Two-electron density-matrix bounds for BS₂⁻, (12e, 10o)

The model geometry is linear, with these bond lengths in Å: each B–S 1.68. H is the Coulomb Hamiltonian of 12 electrons in the 10 natural orbitals of a ¹Ag CASSCF/cc-pVDZ solution, with 13 inner orbitals (5 ag, 1 b₂g, 1 b₃g, 4 b₁u, 1 b₂u, 1 b₃u) kept full. This finite model is defined by its integrals in double precision, and its lower bounds say nothing about the continuum.

Orbitals (D2h labels; main atomic weights):
1 (b₂g), 2 (b₃g): nonbonding π; S 3p 99%
3 (b₂u), 4 (b₃u): π(B–S); S 3p 69%, B 2p 31%
5 (ag): σ(B–S); S 3p 64%, B 2s 32%
6 (b₁u): σ(B–S); S 3p 67%, B 2p 31%
7 (b₂u), 8 (b₃u): π*(B–S); B 2p 66%, S 3p 31%
9 (ag): σ*(B–S); B 2s 50%, S 3p 34%
10 (b₁u): σ*(B–S); B 2p 36%, S 3p 27%, non-valence 21%

The determinant Φ with occupations |2222220000⟩ lies at −819.8802 hartree. E is H's lowest singlet eigenvalue, in millihartree (mEh) from there, and −E will be called the correlation energy. How closely does each positivity condition bound E, and what does it forbid?

Energy bounds are rounded outwards (lower ones down, upper ones up). The gaps and percentages that follow come from the printed numbers, and are rounded down where marked ≥.

⟨H⟩ is linear in the one- and two-electron density matrices (the moments), so its minimum under conditions that every state obeys is a lower bound, here certified in interval arithmetic. The minimizing moments are called the optimum. With annihilators a, occupations n = a†a and their total N, ⟨B†B⟩ ≥ 0 for any linear combination B of monomials aa (D), a†a† (Q) or a†a (G). For aaa (T1) or a†aa (T2), the three-electron terms cancel in ⟨B†B + BB†⟩ ≥ 0. The moments are spin-invariant, and obey the sum rules ⟨X(N − 12)⟩ = ⟨XS_z⟩ = 0 for X = 1 or a†a. So the 12 electrons form 21 singlet and 45 triplet pairs, and the 8 holes 10 and 18. The 419 distinct moments fill blocks of these sizes.
operators | Ag | B₁g | B₂g | B₃g | Au | B₁u | B₂u | B₃u
D, Q, spin 0 | 14 | 5 | 6 | 6 | 4 | 8 | 6 | 6
D, Q, spin 1 | 4 | 5 | 6 | 6 | 4 | 8 | 6 | 6
G, spin 0 | 18 | 10 | 12 | 12 | 8 | 16 | 12 | 12
G, spin 1 | 18 | 10 | 12 | 12 | 8 | 16 | 12 | 12
T1, spin 1/2 | 46 | 36 | 41 | 41 | 36 | 46 | 42 | 42
T1, spin 3/2 | 14 | 18 | 16 | 16 | 18 | 14 | 12 | 12
T2, spin 1/2 | 140 | 108 | 124 | 124 | 108 | 140 | 128 | 128
T2, spin 3/2 | 60 | 54 | 57 | 57 | 54 | 60 | 54 | 54

H couples Φ by V = 84 mEh to a function with occupations |1122221100⟩ that lies Δ = 762 above it, so those two alone reach about Δ/2 − √(V² + Δ²/4) = −9.1. Full CI (1,844 ¹Ag functions) gives a state Ψ with the leading weights |2222220000⟩ 0.933, |1122221100⟩ 0.0078, |2211221100⟩ 0.0049, |2212121010⟩ 0.0044, |2221120110⟩ 0.0044, |2222110011⟩ 0.0039 and occupations 1.978, 1.978, 1.978, 1.978, 1.975, 1.974, 0.045, 0.045, 0.030, 0.020. Ψ proves E ≤ −88.262 and is numerically exact, so a lower bound's gap to that is its own slack. Among cheaper upper bounds, CISD (55 functions) gives −80.5, CISDT (243 functions) gives −84.2 and CISDTQ (745 functions) gives −87.90.

In the ladder, Pauli caps each spin orbital at one electron. An eigenvalue is the least value of a condition's mean square over B with coefficients of norm 1, and the last column has those below −10⁻⁵ of the next two conditions, at each optimum.
conditions | E ≥ | gap | gap over −E | seconds | eigenvalues
D | −8525 | 8436.738 | 9559% | 0.06 | Q −5.0, G −30
D+Pauli | −7204 | 7115.738 | 8062% | 0.06 | Q −1.0, G −10
DQ | −572 | 483.738 | 548% | 0.07 | G −1.6, T1 −0.37
DG | −116.8 | 28.538 | 32% | 0.1 | Q −0.045, T1 −0.037
DQG | −102.29 | 14.028 | 16% | 0.1 | T1 −0.0063, T2 −0.010
DQG+T1 | −95.56 | 7.298 | 8.3% | 0.4 | T2 −0.0084
DQG+T2 | −88.923 | 0.661 | 0.75% | 2.2 | –
DQG+T1+T2 | −88.923 | 0.661 | 0.75% | 2.6 | –

D alone lets orbital 6 [σ(B–S)] hold 5.64 electrons, and Pauli closes 16% of the D gap.

The D+Pauli optimum violates Q, for example on orbital 1 [nonbonding π]. For B = a†₁↑a†₁↓, B†B = (1−n₁↑)(1−n₁↓) = 1 − n₁↑ − n₁↓ + n₁↑n₁↓ has the mean 0.004 in Ψ, but −0.978 in that optimum. In all, Q closes 93% of the D+Pauli gap. Imposing this inequality alone gains next to nothing.

The DQ optimum violates G, for example on orbitals 7, 8 [π*(B–S)]. Take B₁ = a†₇↑a₈↑ and B₂ = a†₇↓a₈↓.
rounded mean of | Ψ | DQ
B₁†B₁ = (1−n₇↑)n₈↑ = n₈↑ − n₇↑n₈↑ | 0.019 | −0.053
B₂†B₂ = (1−n₇↓)n₈↓ = n₈↓ − n₇↓n₈↓ | 0.019 | −0.053
B₁†B₂ = a†₈↑a₇↑a†₇↓a₈↓ = −a†₇↓a†₈↑a₈↓a₇↑ | 0.001 | −0.155
The last column's −0.053 for B₁ is already impossible, and the cross term makes it worse. For B = B₁ + B₂, ⟨B†B⟩ = −0.053 − 0.053 − 2×0.155 = −0.416, against 0.040 in Ψ. In all, G closes 97% of the DQ gap. Imposing this 2×2 block alone gives E ≥ −570, or 0.4% of the gain from G. All of G on these 2 orbitals gives E ≥ −568, or 0.9% of that gain.

The DG optimum violates Q, for example on orbitals 1 [nonbonding π], 4 [π(B–S)] and 8 [π*(B–S)]. Take B₁ = a†₈↑a†₈↓, B₂ = a†₄↑a†₄↓ and B₃ = a†₁↑a†₁↓.
rounded mean of | Ψ | DG
B₁†B₁ = (1−n₈↑)(1−n₈↓) = 1 − n₈↑ − n₈↓ + n₈↑n₈↓ | 0.964 | 0.958
B₂†B₂ = (1−n₄↑)(1−n₄↓) = 1 − n₄↑ − n₄↓ + n₄↑n₄↓ | 0.004 | 0.011
B₃†B₃ = (1−n₁↑)(1−n₁↓) = 1 − n₁↑ − n₁↓ + n₁↑n₁↓ | 0.004 | 0.005
B₁†B₂ = a₈↓a₈↑a†₄↑a†₄↓ = a†₄↑a†₄↓a₈↓a₈↑ | −0.057 | −0.090
B₁†B₃ = a₈↓a₈↑a†₁↑a†₁↓ = a†₁↑a†₁↓a₈↓a₈↑ | −0.055 | −0.087
B₂†B₃ = a₄↓a₄↑a†₁↑a†₁↓ = a†₁↑a†₁↓a₄↓a₄↑ | 0.004 | −0.008
For B = B₁ + 3B₂ + 4B₃, the last column gives ⟨B†B⟩ = 0.958 + 9×0.011 + 16×0.005 − 6×0.090 − 8×0.087 − 24×0.008 = −0.291, against 0.378 in Ψ. In all, Q closes 51% of the DG gap. Imposing this 3×3 block alone gives E ≥ −116.5, or 2.1% of the gain from Q. All of Q on these 3 orbitals gives E ≥ −116.1, or 4.8% of that gain.

The DQG optimum violates T1, for example on orbitals 6 [σ(B–S)] and 9, 10 [σ*(B–S)]. For B = a₁₀↑a₉↑a₆↑ (braces are anticommutators), {B†, B} = n₆↑n₉↑n₁₀↑ + (1−n₆↑)(1−n₉↑)(1−n₁₀↑) = 1 − n₆↑ − n₉↑ − n₁₀↑ + n₆↑n₉↑ + n₆↑n₁₀↑ + n₉↑n₁₀↑ has the rounded mean 0.000 in Ψ, but −0.002 in that optimum. In all, T1 closes 48% of the DQG gap. Imposing this inequality alone gives E ≥ −102.12, or 2.5% of the gain from T1. All of T1 on these 3 orbitals gives E ≥ −102.12, or 2.5% of that gain.

The DQG optimum violates T2, for example on orbitals 5, 6 [σ(B–S)] and 9, 10 [σ*(B–S)]. Take B₁ = a†₉↓a₁₀↓a₅↑ and B₂ = a†₅↓a₆↓a₅↑.
rounded mean of | Ψ | DQG
{B₁†, B₁} = n₅↑(1−n₉↓)n₁₀↓ + (1−n₅↑)n₉↓(1−n₁₀↓) = n₉↓ − n₅↑n₉↓ + n₅↑n₁₀↓ − n₉↓n₁₀↓ | 0.0102 | 0.0097
{B₂†, B₂} = n₅↑(1−n₅↓)n₆↓ + (1−n₅↑)n₅↓(1−n₆↓) | 0.0095 | 0.0033
{B₁†, B₂} = [n₅↑ + (1−n₅↑)]a†₅↓a†₁₀↓a₉↓a₆↓ = a†₅↓a†₁₀↓a₉↓a₆↓ | −0.0069 | −0.0081
In the last column the cross term's size exceeds the Cauchy–Schwarz limit √(0.0097×0.0033) = 0.0057. For B = B₁ + B₂, ⟨B†B + BB†⟩ = 0.0097 + 0.0033 − 2×0.0081 = −0.0032, against 0.0059 in Ψ. In all, T2 closes 95% of the DQG gap. Imposing this 2×2 block alone gives E ≥ −102.13, or 1.2% of the gain from T2. All of T2 on these 4 orbitals gives E ≥ −100.97, or 9.9% of that gain.

The DQG+T1 optimum violates T2, for example on orbitals 5, 6 [σ(B–S)] and 9, 10 [σ*(B–S)]. Take B₁ = a†₅↓a₁₀↑a₆↑ and B₂ = a†₅↓a₉↑a₅↑.
rounded mean of | Ψ | DQG+T1
{B₁†, B₁} = (1−n₅↓)n₆↑n₁₀↑ + n₅↓(1−n₆↑)(1−n₁₀↑) = n₅↓ − n₅↓n₆↑ − n₅↓n₁₀↑ + n₆↑n₁₀↑ | 0.0059 | 0.0055
{B₂†, B₂} = n₅↑(1−n₅↓)n₉↑ + (1−n₅↑)n₅↓(1−n₉↑) | 0.0031 | 0.0005
{B₁†, B₂} = [(1−n₅↓) + n₅↓]a†₆↑a†₁₀↑a₉↑a₅↑ = a†₆↑a†₁₀↑a₉↑a₅↑ | −0.0033 | −0.0030
In the last column the cross term's size exceeds the Cauchy–Schwarz limit √(0.0055×0.0005) = 0.0017. For B = B₁ + 2B₂, ⟨B†B + BB†⟩ = 0.0055 + 4×0.0005 − 4×0.0030 = −0.0045, against 0.0051 in Ψ. In all, T2 closes 91% of the DQG+T1 gap. Imposing this 2×2 block alone gives E ≥ −95.47, or 1.4% of the gain from T2. All of T2 on these 4 orbitals gives E ≥ −95.36, or 3.0% of that gain.

The optima's moments, here and above, are uncertified. In this selection, n with no arrow counts both spins, and S is an orbital's spin.
rounded mean of | Ψ | DQG+T1+T2 | DQG+T1 | DQG | DQ
n₁, n₂ | 1.978 | 1.978 | 1.972 | 1.972 | 1.788
n₃, n₄ | 1.978 | 1.977 | 1.972 | 1.971 | 1.544
n₅ | 1.975 | 1.974 | 1.974 | 1.967 | 1.645
n₆ | 1.974 | 1.973 | 1.973 | 1.970 | 1.633
n₇, n₈ | 0.045 | 0.047 | 0.054 | 0.057 | 0.646
n₉ | 0.030 | 0.030 | 0.036 | 0.037 | 0.417
n₁₀ | 0.020 | 0.020 | 0.022 | 0.025 | 0.350
a†₇↑a†₇↓a₃↓a₃↑ | −0.057 | −0.058 | −0.068 | −0.070 | −0.199
a†₈↑a†₈↓a₁↓a₁↑ | −0.055 | −0.055 | −0.063 | −0.065 | −0.074
a†₁₀↑a†₁₀↓a₆↓a₆↑ | −0.041 | −0.041 | −0.044 | −0.060 | −0.130
S₁·S₈ | −0.010 | −0.010 | −0.008 | −0.010 | 0.010
S₃·S₇ | −0.009 | −0.009 | −0.008 | −0.007 | −0.010

So −88.923 ≤ E ≤ −88.262. CISD provably holds at least 80.5/102.29 ≥ 78.6% of the correlation energy by DQG, and 80.5/88.923 ≥ 90.5% by DQG+T1+T2.